# Aronszajn's intermediate Hamiltonians, which keep a few squares of a positive perturbation: 6 electrons in 5 orbitals of ethynol with its C2–O bond stretched to 3.35 Å

Ethynol (C₂H₂O, SMILES C#CO, with its heavy atoms numbered from the left), with its C2–O bond stretched from 1.30 to 3.35 Å. Bond lengths in Å: C1–C2 1.20; C1–H4 1.05. We keep 6 electrons in 5 localized RHF/6-31G orbitals, and freeze the other 16. Filled in the mean field: 1 = sp(O), 2 = σ(C1–H4), 3 = π(C1–C2). Empty: 4 = π*(C1–C2), 5 = σ*(C1–H4). The exchange integrals (pq|pq) listed below are rounded up, to keep the repulsion positive.

H = Σ h_pq E_pq + ½ Σ (pq|rs) (E_pq E_rs − δ_qr E_ps), where E_pq = a†_p↑ a_q↑ + a†_p↓ a_q↓. It is defined by these rounded integrals, in units of 5 millihartree, with h_pq = h_qp and (pq|rs) = (qp|rs) = (rs|pq). Any others are zero.
h11 = −472, h22 = −480, h33 = −382, h44 = −319, h55 = −280, h23 = 1, h25 = −36, h34 = −37, h45 = −1
(11|11) = 177, (11|22) = 21, (11|33) = 27, (11|44) = 28, (11|55) = 20, (22|22) = 140, (22|33) = 76, (22|44) = 82, (22|55) = 133, (33|33) = 96, (33|44) = 97, (33|55) = 73, (44|44) = 103, (44|55) = 79, (55|55) = 138
(23|23) = 5, (24|24) = 8, (25|25) = 32, (34|34) = 29, (35|35) = 3, (45|45) = 5
(11|25) = 2, (11|34) = −4, (22|25) = 4, (22|34) = 26, (33|25) = 16, (44|25) = 18, (44|34) = −1, (55|25) = −5, (55|34) = 24
(23|24) = 5, (23|35) = 3, (23|45) = 4, (24|35) = 4, (24|45) = 5, (25|34) = 7, (35|45) = 3

Proved bounds are rounded outwards, and the gaps between them come from the printed numbers. Means, estimates and other approximate numbers below are rounded one at a time, so a list of them can miss its exact total in the last digit, and one that shows as zero may just be small.

Let E be the lowest energy of 6 electrons in a singlet. The plan is to write H = B + V, where B's spectrum is known and V is positive, and then to keep just enough of V. We use the whole space to decide what to keep. But the proof needs V's action on only a few states, so it also works when there are infinitely many, provided that B has only finitely many levels, and no continuum, below E. Write n1 = E_11, T12 = E_12 + E_21 and so on.

## A trial state

H is small enough to diagonalize numerically, so we use the ground state and its energy to choose a short trial state, allowing up to nine configurations and 30 determinants in all. For an upper bound, mix these configurations, where |22↑↓0⟩ means a†_1↑ a†_1↓ a†_2↑ a†_2↓ a†_3↑ a†_4↓ acting on the vacuum, and so on:
φ1 = |22200⟩
φ2 = |22020⟩
φ3 = |20202⟩
φ4 = |2↑↓↑↓⟩ − |2↑↓↓↑⟩ − |2↓↑↑↓⟩ + |2↓↑↓↑⟩
φ5 = |20022⟩
φ6 = |20220⟩
φ7 = |22↑↓0⟩ − |22↓↑0⟩
The determinant |22200⟩ has the energy −2·472 − 2·480 − 2·382 + 177 + 140 + 96 + 4·21 + 4·27 + 4·76 − 2·5 = −1769. By the Slater–Condon rules, the lower triangle of ⟨φi|H + 1769|φj⟩ is
φ1: 0
φ2: 29, 155
φ3: 32, 0, 386
φ4: −22, 2, 2, 988
φ5: 0, 32, 29, −22, 543
φ6: 8, 5, 5, 8, 3, 349
φ7: 4, 2, 0, −10, 0, −10, 208
Take ψ = 200 φ1 − 36 φ2 − 16 φ3 + 4 φ4 + 3 φ5 − 4 φ6 − 3 φ7. Then ⟨ψ|H + 1769|ψ⟩ = −356225 and ⟨ψ|ψ⟩ = 41659, so E ≤ −1769 − 356225/41659 ≤ −1777.55.

## Choosing the solvable part

Taking V to be the whole repulsion would leave a lowest energy of about −2715, which is far too low. So put only the repulsion of the density's fluctuation into V. That is ½ Σ (pq|rs) δE_pq δE_rs, with each δE measured from its mean in φ1, and an exact Cholesky factorization shows that it is a sum of squares. What it leaves of H is
−1322 − 110.5 n1 − 98.5 n2 − 50.5 n3 + 22.5 n4 + 83 n5 + T23 + 4.5 T25 + 3.5 T34 − T45
Squaring a_p ± a_q and its adjoint bounds each ±T_pq by n_p + n_q, by 4 − n_p − n_q, and so by 2. Use the first if φ1 has fewer than two electrons in p and q, the second if it has more, and otherwise 2. Putting those squares into V too leaves
B = −1342 − 110.5 n1 − 97.5 n2 − 49.5 n3 + 21.5 n4 + 82 n5

From here on, measure energies from −1769, so that the upper bound from ψ is −8.55. With the occupations written in a row, the lowest of B's 50 singlet levels are
−88 for 22200, −17 for 22110, 31 for 21210, 43.5 for 22101, 44 for 12210
Each square that we keep will have rank one, so adding it to B can lift only one level past a given energy. So a tight bound needs a square for each level of B below E. If no level lies between E and the energy of ψ, that is two squares.

## Keeping one square

Since V = H − B is positive, the Cauchy–Schwarz inequality gives V ≥ V|ψ⟩⟨ψ|V/⟨ψ|V|ψ⟩. More generally, for several states u,
V ≥ Σ V|u_j⟩ (S⁻¹)_jk ⟨u_k|V, with S_jk = ⟨u_j|V|u_k⟩,
because the difference is (1 − R)† V (1 − R), for R = Σ |u_j⟩ (S⁻¹)_jk ⟨u_k|V. Call B plus the right-hand side H′. It acts on each u just as H does, so it is best to start with a good trial state.
For the normalized ψ, V has a mean of about 72.2, and Vψ has a length of about 82.7, with 89% of its weight on 22200, 7.5% on 20202 and 1.8% on 22020, leaving out any smaller parts.

The lowest levels of H′ are now about −17.00, −8.63 and 31.00. In its lowest state, the part of V that has been left out has a mean of about 121.00.

## The second square

Let w be the lowest state of H′, normalized, and V′ the part of V that is left out. Adding a state χ to the u raises the energy of w by ⟨χ|V′|w⟩²/⟨χ|V′|χ⟩, but the lowest level can't rise past the present second one. For each new square, we evaluate that formula for every configuration of up to six determinants that the u don't already span. The leading candidates are those in the top three, either by that formula or by their weight in w. Here are the leading candidates out of 50 configurations, with computed values.

|22200⟩: weight 0.000 in w, raises its energy by 2.08, new lowest level −16.07
|22↑↓0⟩ − |22↓↑0⟩: weight 1.000 in w, raises its energy by 121.00, new lowest level −8.63
|22020⟩: weight 0.000 in w, raises its energy by 0.02, new lowest level −16.99
|20↑↓2⟩ − |20↓↑2⟩: weight 0.000 in w, raises its energy by 6.87, new lowest level −12.22

Take χ1 = |22↑↓0⟩ − |22↓↑0⟩. For the normalized χ1, V has a mean of about 121.0, and Vχ1 has a length of about 126.3, with 92% of its weight on 22110 and 6.4% on 20112, leaving out any smaller parts.

The lowest levels of H′ are now about −8.63, 30.99 and 43.49. In its lowest state, the part of V that has been left out has a mean of about 0.07.
The lowest level is now within about 12% of the upper bound, which is our rule for stopping.

## Proving the bound

Completing squares in two different orders shows that the number of levels of H′ below L is the number of levels of B below L, less the number of negative eigenvalues of the Weinstein–Aronszajn matrix
W_jk = S_jk + ⟨u_j|V (B − L)⁻¹ V|u_k⟩.
Take L = −8.63, which has two levels of B below it. With the states as written, and not normalized, the lower triangle of W is about
ψ: −190
χ1: −702, −3247
Gaussian elimination in exact arithmetic, on the unrounded matrix, gives pivots of about −190 and −657, of which two are negative. So H′ has no level below L, and E ≥ −1769 − 8.63 = −1777.63.

## Result

So −1777.63 ≤ E ≤ −1777.55 is proved for this Hamiltonian. The window is 0.08 wide (about 0.40 millihartree), against the 8.55 by which the upper bound lies below the mean-field determinant. Diagonalizing in floating point gives E ≈ −1777.59, which isn't part of the proof.

# The same method for 6 electrons in 5 orbitals of the molecule C₃H₈O₂ (SMILES OCCCO) with its C4–H12 bond stretched to 1.70 Å

The molecule C₃H₈O₂ (SMILES OCCCO, with its heavy atoms numbered from the left), with its C4–H12 bond stretched from 1.09 to 1.70 Å. Bond lengths in Å: C3–C4 1.53. We keep 6 electrons in 5 localized RHF/6-31G* orbitals, and freeze the other 36. Filled in the mean field: 1 = sp(O5), 2 = σ(C3–C4), 3 = σ(C4–H12). Empty: 4 = σ*(C4–H12), 5 = σ*(C3–C4). The exchange integrals (pq|pq) listed below are rounded up, to keep the repulsion positive.

H = Σ h_pq E_pq + ½ Σ (pq|rs) (E_pq E_rs − δ_qr E_ps), where E_pq = a†_p↑ a_q↑ + a†_p↓ a_q↓. It is defined by these rounded integrals, in millihartree, with h_pq = h_qp and (pq|rs) = (qp|rs) = (rs|pq). Any others are zero.
h11 = −2661, h22 = −2649, h33 = −2148, h44 = −1907, h55 = −1697, h12 = 24, h13 = −60, h14 = 29, h15 = −1, h23 = −91, h24 = −30, h25 = 211, h34 = −292, h35 = 30, h45 = 23
(11|11) = 882, (11|22) = 255, (11|33) = 252, (11|44) = 275, (11|55) = 263, (22|22) = 714, (22|33) = 346, (22|44) = 389, (22|55) = 634, (33|33) = 518, (33|44) = 509, (33|55) = 341, (44|44) = 542, (44|55) = 387, (55|55) = 618
(12|12) = 2, (13|13) = 2, (14|14) = 9, (15|15) = 4, (23|23) = 15, (24|24) = 20, (25|25) = 152, (34|34) = 161, (35|35) = 14, (45|45) = 22
(11|12) = 2, (11|13) = 4, (11|14) = −58, (11|15) = −25, (11|23) = 1, (11|24) = −2, (11|25) = −39, (11|34) = 46, (11|35) = 6, (11|45) = 12, (22|12) = −4, (22|13) = 6, (22|14) = 9, (22|15) = 13, (22|23) = 2, (22|24) = −8, (22|25) = −11, (22|34) = 113, (22|35) = −28, (22|45) = −4, (33|12) = −2, (33|13) = −7, (33|14) = 12, (33|15) = 2, (33|23) = 23, (33|24) = 26, (33|25) = −66, (33|34) = −10, (33|45) = −11, (44|12) = −3, (44|13) = −5, (44|14) = 12, (44|15) = 3, (44|23) = 19, (44|24) = 20, (44|25) = −89, (44|34) = 17, (44|35) = 1, (44|45) = −3, (55|12) = −3, (55|13) = 6, (55|14) = 7, (55|15) = 12, (55|24) = −7, (55|25) = −2, (55|34) = 114, (55|35) = −22, (55|45) = 2
(12|14) = −1, (12|15) = −1, (12|23) = 1, (12|24) = 2, (12|25) = 5, (12|34) = −2, (12|35) = −1, (12|45) = −2, (13|23) = −1, (13|24) = −2, (13|25) = −2, (13|34) = 10, (13|45) = 2, (14|15) = 3, (14|23) = −1, (14|24) = −1, (14|25) = −2, (14|34) = −5, (15|23) = −1, (15|24) = −2, (15|34) = 2, (15|45) = 1, (23|24) = 16, (23|25) = −14, (23|34) = 10, (23|35) = −9, (23|45) = −13, (24|25) = −7, (24|34) = 1, (24|35) = −11, (24|45) = −18, (25|34) = −44, (25|35) = −8, (25|45) = −8, (34|35) = −8, (34|45) = 8, (35|45) = 15

Let E be the lowest energy of 6 electrons in a singlet.

## A trial state

H is small enough to diagonalize numerically, so we use the ground state and its energy to choose a short trial state, allowing up to nine configurations and 30 determinants in all. For an upper bound, mix these configurations, where |↑2↓20⟩ means a†_1↑ a†_2↑ a†_2↓ a†_3↓ a†_4↑ a†_4↓ acting on the vacuum, and so on:
φ1 = |22200⟩
φ2 = |22020⟩
φ3 = |20202⟩
φ4 = |2↑↑↓↓⟩ − 2|2↑↓↑↓⟩ + |2↑↓↓↑⟩ + |2↓↑↑↓⟩ − 2|2↓↑↓↑⟩ + |2↓↓↑↑⟩
φ5 = |20022⟩
φ6 = |↑2↓20⟩ − |↓2↑20⟩
φ7 = |220↑↓⟩ − |220↓↑⟩
φ8 = |2↑↓02⟩ − |2↓↑02⟩
φ9 = |20220⟩
The determinant |22200⟩ has the energy −2·2661 − 2·2649 − 2·2148 + 882 + 714 + 518 + 4·255 + 4·252 + 4·346 − 2·2 − 2·2 − 2·15 = −9428. By the Slater–Condon rules, the lower triangle of ⟨φi|H + 9428|φj⟩ is
φ1: 0
φ2: 161, 746
φ3: 152, 0, 1818
φ4: −264, −186, −186, 16884
φ5: 0, 152, 161, −264, 2570
φ6: 10, −100, 0, 0, 0, 2232
φ7: −16, 80, 0, 360, 14, 8, 2324
φ8: 16, 0, −116, −228, 2, 0, 36, 3228
φ9: 20, 15, 22, 78, 14, −2, 0, 0, 1738
Take ψ = 500 φ1 − 103 φ2 − 41 φ3 + 6 φ4 + 9 φ5 − 7 φ6 + 6 φ7 − 3 φ8 − 5 φ9. Then ⟨ψ|H + 9428|ψ⟩ = −12988492 and ⟨ψ|ψ⟩ = 263016, so E ≤ −9428 − 12988492/263016 ≤ −9477.3.

## Choosing the solvable part

Taking V to be the whole repulsion would leave a lowest energy of about −15405, which is far too low. So put only the repulsion of the density's fluctuation into V. That is ½ Σ (pq|rs) δE_pq δE_rs, with each δE measured from its mean in φ1, and an exact Cholesky factorization shows that it is a sum of squares. What it leaves of H is
−7640 − 332.5 n1 − 470.5 n2 − 271 n3 + 62 n4 + 374 n5 + 18 T12 − 50.5 T13 − 28.5 T14 − 17 T15 − 48 T23 − 4.5 T24 − 0.5 T25 − 13 T34 + 23.5 T45
Squaring a_p ± a_q and its adjoint bounds each ±T_pq by n_p + n_q, by 4 − n_p − n_q, and so by 2. Use the first if φ1 has fewer than two electrons in p and q, the second if it has more, and otherwise 2. Putting those squares into V too leaves
B = −8233 − 264 n1 − 404.5 n2 − 172.5 n3 + 38.5 n4 + 350.5 n5

From here on, measure energies from −9428, so that the upper bound from ψ is −49.3. With the occupations written in a row, the lowest of B's 50 singlet levels are
−487 for 22200, −276 for 22110, −184.5 for 12210, −65 for 22020, −44 for 21210, 26.5 for 12120, 36 for 22101
Each square that we keep will have rank one, so adding it to B can lift only one level past a given energy. So a tight bound needs a square for each level of B below E. If no level lies between E and the energy of ψ, that is four squares.

## Keeping one square

For the normalized ψ, V has a mean of about 408, and Vψ has a length of about 438, with 95% of its weight on 22200 and 3.8% on 20202, leaving out any smaller parts.

The lowest levels of H′ are now about −276.2, −184.6 and −65.9. In its lowest state, the part of V that has been left out has a mean of about 788.3.

## The second square

Here are the leading candidates out of 50 configurations, with computed values.

|22200⟩: weight 0.002 in w, raises its energy by 2.8, new lowest level −275.6
|22↑↓0⟩ − |22↓↑0⟩: weight 0.998 in w, raises its energy by 788.2, new lowest level −185.0
|2↑20↓⟩ − |2↓20↑⟩: weight 0.000 in w, raises its energy by 7.4, new lowest level −273.2
|20202⟩: weight 0.000 in w, raises its energy by 0.0, new lowest level −276.2
|20↑↓2⟩ − |20↓↑2⟩: weight 0.000 in w, raises its energy by 21.0, new lowest level −264.3

Take χ1 = |22↑↓0⟩ − |22↓↑0⟩. For the normalized χ1, V has a mean of about 789, and Vχ1 has a length of about 816, with 93% of its weight on 22110 and 3.5% on 20112, leaving out any smaller parts.

The lowest levels of H′ are now about −185.0, −66.3 and −55.7. In its lowest state, the part of V that has been left out has a mean of about 937.4.

## The third square

|22200⟩: weight 0.001 in w, raises its energy by 0.4, new lowest level −184.9
|2↑2↓0⟩ − |2↓2↑0⟩: weight 0.000 in w, raises its energy by 0.5, new lowest level −184.9
|↑22↓0⟩ − |↓22↑0⟩: weight 0.994 in w, raises its energy by 937.4, new lowest level −66.3
|↑02↓2⟩ − |↓02↑2⟩: weight 0.000 in w, raises its energy by 18.6, new lowest level −174.8
|02220⟩: weight 0.000 in w, raises its energy by 4.6, new lowest level −184.4

Take χ2 = |↑22↓0⟩ − |↓22↑0⟩. For the normalized χ2, V has a mean of about 946, and Vχ2 has a length of about 970, with 95% of its weight on 12210 and 2.5% on 10212, leaving out any smaller parts.

The lowest levels of H′ are now about −66.3, −55.9 and −40.8. In its lowest state, the part of V that has been left out has a mean of about 841.0.

## The fourth square

|22200⟩: weight 0.040 in w, raises its energy by 682.6, new lowest level −55.9
|22020⟩: weight 0.954 in w, raises its energy by 840.1, new lowest level −55.9
|2↑2↓0⟩ − |2↓2↑0⟩: weight 0.000 in w, raises its energy by 1.5, new lowest level −66.3
|20022⟩: weight 0.000 in w, raises its energy by 21.4, new lowest level −55.9

Take χ3 = |22020⟩. For the normalized χ3, V has a mean of about 811, and Vχ3 has a length of about 856, with 90% of its weight on 22020, 3.5% on 22200 and 3.2% on 20022, leaving out any smaller parts.

The lowest levels of H′ are now about −55.9, −40.8 and 25.4. In its lowest state, the part of V that has been left out has a mean of about 213.5.

## The fifth square

|22200⟩: weight 0.663 in w, raises its energy by 0.5, new lowest level −55.8
|2↑2↓0⟩ − |2↓2↑0⟩: weight 0.290 in w, raises its energy by 206.4, new lowest level −51.4
|2↑↓20⟩ − |2↓↑20⟩: weight 0.002 in w, raises its energy by 10.9, new lowest level −53.8
|20202⟩: weight 0.004 in w, raises its energy by 0.1, new lowest level −55.9
|02220⟩: weight 0.002 in w, raises its energy by 4.6, new lowest level −55.6

Take χ4 = |2↑2↓0⟩ − |2↓2↑0⟩. For the normalized χ4, V has a mean of about 694, and Vχ4 has a length of about 715, with 94% of its weight on 21210, 2.5% on 21120 and 1.8% on 20211, leaving out any smaller parts.

The lowest levels of H′ are now about −51.4, 25.4 and 35.5. In its lowest state, the part of V that has been left out has a mean of about 10.8.
The lowest level is now within about 12% of the upper bound, which is our rule for stopping.

## Proving the bound

Take L = −51.5, which has four levels of B below it. With the states as written, and not normalized, the lower triangle of W is about
ψ: 1175952
χ1: 49804, −3515
χ2: −25025, −1044, −11305
χ3: 10052, −3497, 1325, −47818
χ4: 419093, 8546, −3163, −730, 129930
Gaussian elimination in exact arithmetic, on the unrounded matrix, gives pivots of about 1175952, −5624, −11837, −44970 and −1416, of which four are negative. So H′ has no level below L, and E ≥ −9428 − 51.5 = −9479.5.

## Result

So −9479.5 ≤ E ≤ −9477.3 is proved for this Hamiltonian. The window is 2.2 millihartree wide, against the 49.3 by which the upper bound lies below the mean-field determinant. Diagonalizing in floating point gives E ≈ −9478.1, which isn't part of the proof.